Quantum Max Cut on a 4-regular graph with 11 vertices and 22 edges

On 11 qubits, hᵢⱼ = (1 − SWAPᵢⱼ)/2 projects on a singlet. Bound the top eigenvalue λ of Σ hᵢⱼ over the 22 edges 1–2, 1–3, 1–4, 1–9, 2–3, 2–6, 2–7, 3–4, 3–10, 4–5, 4–8, 5–6, 5–8, 5–10, 6–7, 6–11, 7–8, 7–11, 8–9, 9–10, 9–11, 10–11.

Bounds are rounded outwards (lower ones down, upper ones up). Percentages come from the printed bounds, and the share of λ that the matching achieves is rounded down.

Any state's score bounds λ from below. A maximum cut, {1,2,4,6,8,10,11} | {3,5,7,9}, misses 1–2, 1–4, 2–6, 4–8, 6–11, 10–11, and scores 16/2 as a product state. Singlets on the matching 1–9, 2–7, 4–8, 5–10, 6–11 leave 1/4 on the other edges, and score 5 + 17/4 = 9.25.

From above, a star of d edges has Σh ≤ (d+1)/2, so the positive parts of 2⟨h⟩ − 1 form a fractional matching. Its dual, yᵢ + yⱼ ≥ 1 with y = 1/2 on every vertex, gives λ ≤ (22 + 5.5)/2 = 13.75.

Squares of Hermitian operators are nonnegative, and expand by h² = h and {hᵢⱼ, hᵢₖ} = (hᵢⱼ + hᵢₖ − hⱼₖ)/2. Images are under the 4 symmetries generated by (1 3)(5 8)(6 7)(9 10) and (1 6)(3 7)(4 11)(5 9)(8 10).
  (6 − 3(h₁,₂ + h₁,₄ + h₁,₉) − h₁,₃)² = 36 − 16.5(h₁,₂ + h₁,₄ + h₁,₉) − 6.5h₁,₃ − 1.5(h₂,₃ + h₃,₄ + h₃,₉) − 4.5(h₂,₄ + h₂,₉ + h₄,₉), weight 3, 4 images
  (5 − 2(h₁,₂ + h₂,₃ + h₂,₆ + h₂,₇))² = 25 − 10(h₁,₂ + h₂,₃ + h₂,₆ + h₂,₇) − 2(h₁,₃ + h₁,₆ + h₁,₇ + h₃,₆ + h₃,₇ + h₆,₇), weight 9
  (5 − 3h₁,₉ − 2(h₈,₉ + h₉,₁₁) − h₉,₁₀)² = 25 − 13.5h₁,₉ − 10(h₈,₉ + h₉,₁₁) − 5.5h₉,₁₀ − 3(h₁,₈ + h₁,₁₁) − 1.5h₁,₁₀ − (h₈,₁₀ + h₁₀,₁₁) − 2h₈,₁₁, weight 7, 4 images
  (3 − 2(h₁,₃ + h₁,₄ + h₃,₄))² = 9 − 6(h₁,₃ + h₁,₄ + h₃,₄), weight 15, 2 images
  (3 − 2(h₄,₅ + h₄,₈ + h₅,₈))² = 9 − 6(h₄,₅ + h₄,₈ + h₅,₈), weight 11, 2 images
The weighted sum is ≥ 0, with constant 4×3×36 + 9×25 + 4×7×25 + 2×15×9 + 2×11×9 = 1825. Dropping non-edges, each coefficient of −h should reach 144:
  1–2, 2–3, 2–6, 2–7: 3×16.5 + 3×1.5 + 9×10 = 144
  1–3, 6–7: 2×3×6.5 + 9×2 + 15×6 = 147
  1–4, 3–4, 6–11, 7–11: 3×16.5 + 3×1.5 + 15×6 = 144
  1–9, 3–10, 5–6, 7–8: 3×16.5 + 7×13.5 = 144
  4–5, 4–8, 9–11, 10–11: 7×10 + 7×1 + 11×6 = 143, short by 1 each
  5–8, 9–10: 2×7×5.5 + 11×6 = 143, short by 1 each
  5–10, 8–9: 2×7×10 = 140, short by 4 each
Since h ≤ 1, λ ≤ (1825 + 14)/144 < 12.7709.

Diagonalization certifies 11.0368 ≤ λ ≤ 11.0369. Measured from the lower end, the stars are 25% off and these squares 16%. At level k of a hierarchy, a semidefinite program finds the best sum of squares of degree-k polynomials in Paulis or swaps:
  Pauli level 1 (18 moments): λ ≤ 15.2242, 38% off
  swap level 1 (288 moments): λ ≤ 11.7299, 6.3% off
  Pauli level 2 (288 moments, 0.2 s): λ ≤ 11.4856, 4.1% off
  swap level 1 plus products of two edges (1757 moments, 6 s): λ ≤ 11.0491, 0.11% off

Uncertified ⟨h⟩ at swap level 1 (in brackets, the top eigenstate), for one edge of each symmetry class: 0.54 (0.55) on 1–2, 0.29 (0.12) on 1–3, 0.58 (0.63) on 1–4, 0.64 (0.51) on 1–9, 0.49 (0.44) on 4–5, 0.44 (0.42) on 5–8, 0.63 (0.74) on 5–10. The relaxation puts 17.857 on the 55 pairs within {1…11}, where a total spin ≥ 1/2 allows (11 − 1)(11 + 3)/8 = 17.5. That constraint alone gives 11.5416, closing 27% of the gap.

Total spin 11/2 scores 0. For each lower total spin S, the top eigenvalue, and its bound from swap level 1 with ⟨hS²⟩ = S(S+1)⟨h⟩ imposed:
  S = 9/2, irrep [10,1], dimension 11 − 1 = 10: x/2 ≈ 3.309, where x² − 11x + 29 = 0; bound 3.489
  S = 7/2, irrep [9,2], dimension 55 − 11 = 44: 6.189; bound 6.567
  S = 5/2, irrep [8,3], dimension 165 − 55 = 110: 8.503; bound 8.915
  S = 3/2, irrep [7,4], dimension 330 − 165 = 165: 10.168; bound 10.562
  S = 1/2, irrep [6,5], dimension 462 − 330 = 132: 11.037; bound 11.539
Only S = 1/2 has a bound reaching λ.

By the printed squares alone, the matching achieves 9.25/12.7709 ≥ 72.4% of λ.